Temple and Lehmann bounds for a sum of two powers in the s wave

In the continuum in three dimensions, H = −∇² + V(r) (ħ = 1, mass ½), with V(r) = r^(3/2) − 1/r. Bound the lowest level E with ℓ = 0, using N-term polynomials in r times r e^(−1.25r) or in r² times r e^(−0.5r²) as reduced radial functions. Errors are relative to the kinetic energy.

Bounds are rounded outwards (lower ones down, upper ones up), and Temple's parameter ρ is rounded down. Errors and the gap come from the printed numbers.

Temple's bound, E ≥ ⟨H⟩ − σ²/(ρ − ⟨H⟩) with σ² = ⟨H²⟩ − ⟨H⟩², follows from (H − E)(H − ρ) ≥ 0. It needs a ρ above ⟨H⟩ and no higher than the rest of this sector's spectrum. Interval arithmetic shows V ≥ 8.698 − 0.02032275/sinh²(0.35r) − 10.158239 sech²(0.35r). That Pöschl–Teller potential, a constant plus α²s(s − 1)/sinh²(αr) − α²b(b + 1) sech²(αr) with α = 0.35, s = 0.79 and b = 8.62, adds −α²(b − s − 2n)² to that constant for n nodes. It therefore has its second level at 8.698 − (0.35·5.83)² ≈ 4.534, so take ρ = 4.5. For reference, node counting gives 1.6092044 < E < 1.6092045, with a kinetic energy near 1.55. The tables give the N-term Ritz upper bound, that state's variance and Temple bound, and Lehmann's lower bound. Brackets give errors from the middle of the node count's interval.

For u = r e^(−1.25r), Hu/u = 1.5/r − 1.5625 + r^(3/2). ⟨1/r⟩ = 5/4 = 1.25 and ⟨r^(3/2)⟩ = 21√10 √π/80 ≈ 1.47131, so ⟨H⟩ ≈ 1.78381. The square is 2.25/r² − 4.6875/r + 2.44140625 + 3√r − 3.125r^(3/2) + r³, so ⟨H²⟩ ≈ 7.031 − 5.859 + 2.441 + 3.153 − 4.598 + 3.840 ≈ 6.008 and σ² ≈ 2.826. Temple subtracts 2.826/2.716 ≈ 1.041.
With u normalized and ru added, the matrices of 1, H and H² are S ≈ [[1, 1.2], [1.2, 1.92]], H ≈ [[1.78381, 2.27336], [2.27336, 5.62639]] and G ≈ [[6.00824, 3.2974], [3.2974, 27.3365]]. From the unrounded entries, Ritz's equation is λ² − 7.49009λ + 10.1422 ≈ 0. Lehmann's bound, the best Temple bound in the span, is the root below ρ of det(G − ρH − λ(H − ρS)), here λ² − 26.8800λ + 32.7828 ≈ 0.
N | Ritz | its σ² | its Temple bound | Lehmann
1 | 1.79 (12%) | 2.83 | 0.74 (56%) | 0.74 (56%)
2 | 1.775 (11%) | 3.53 | 0.47 (73%) | 1.28 (21%)
3 | 1.655 (3.0%) | 0.536 | 1.46 (9.6%) | 1.571 (2.5%)
4 | 1.6143 (0.33%) | 0.211 | 1.541 (4.4%) | 1.590 (1.2%)
6 | 1.6114 (0.14%) | 0.0883 | 1.580 (1.9%) | 1.6039 (0.34%)
8 | 1.609292 (0.0056%) | 0.0111 | 1.6054 (0.25%) | 1.60845 (0.049%)
At N = 8 (90 ms), the Ritz state's innermost 1% of probability carries 83% of σ², and its outermost 1% carries 4%. The node count's ρ = 4.78 would take Lehmann's bound to 1.60875 (0.029%).

For u = r e^(−0.5r²), Hu/u = −1/r + 3 + r^(3/2) − r². ⟨1/r⟩ = 2/√π ≈ 1.12838, ⟨r^(3/2)⟩ ≈ 1.27846 and ⟨r²⟩ = 3/2 = 1.5, so ⟨H⟩ ≈ 1.65008. The square is 1/r² − 6/r + 9 − 2√r + 2r + 6r^(3/2) − 6r² + r³ − 2r^(7/2) + r⁴, so ⟨H²⟩ ≈ 2.000000 − 6.770275 + 9.000000 − 2.074102 + 2.256758 + 7.670743 − 9.000000 + 2.256758 − 5.753057 + 3.750000 ≈ 3.33683 and σ² ≈ 0.6141. Temple subtracts 0.6141/2.850 ≈ 0.2155.
Adding r²u gives S ≈ [[1, 1.5], [1.5, 3.75]], H ≈ [[1.65008, 2.49815], [2.49815, 11.217]] and G ≈ [[3.33683, 4.6627], [4.6627, 45.0481]]. From the unrounded entries, Ritz's equation is λ² − 6.60687λ + 8.17874 ≈ 0. Lehmann's is λ² − 8.87873λ + 10.7970 ≈ 0.
N | Ritz | its σ² | its Temple bound | Lehmann
1 | 1.651 (2.7%) | 0.614 | 1.43 (12%) | 1.43 (12%)
2 | 1.650 (2.6%) | 0.618 | 1.43 (12%) | 1.45 (10%)
3 | 1.626 (1.1%) | 0.494 | 1.45 (10%) | 1.509 (6.5%)
4 | 1.6212 (0.77%) | 0.465 | 1.45 (10%) | 1.510 (6.4%)
6 | 1.6158 (0.43%) | 0.402 | 1.47 (9.0%) | 1.519 (5.8%)
8 | 1.6135 (0.28%) | 0.361 | 1.48 (8.3%) | 1.525 (5.4%)
At N = 8 (90 ms), the Ritz state's innermost 1% of probability carries 83% of σ², and its outermost 1% carries 2%.

With ρ = 4.5, the tables give at best 1.60845 ≤ E ≤ 1.609292, a gap of 0.054%.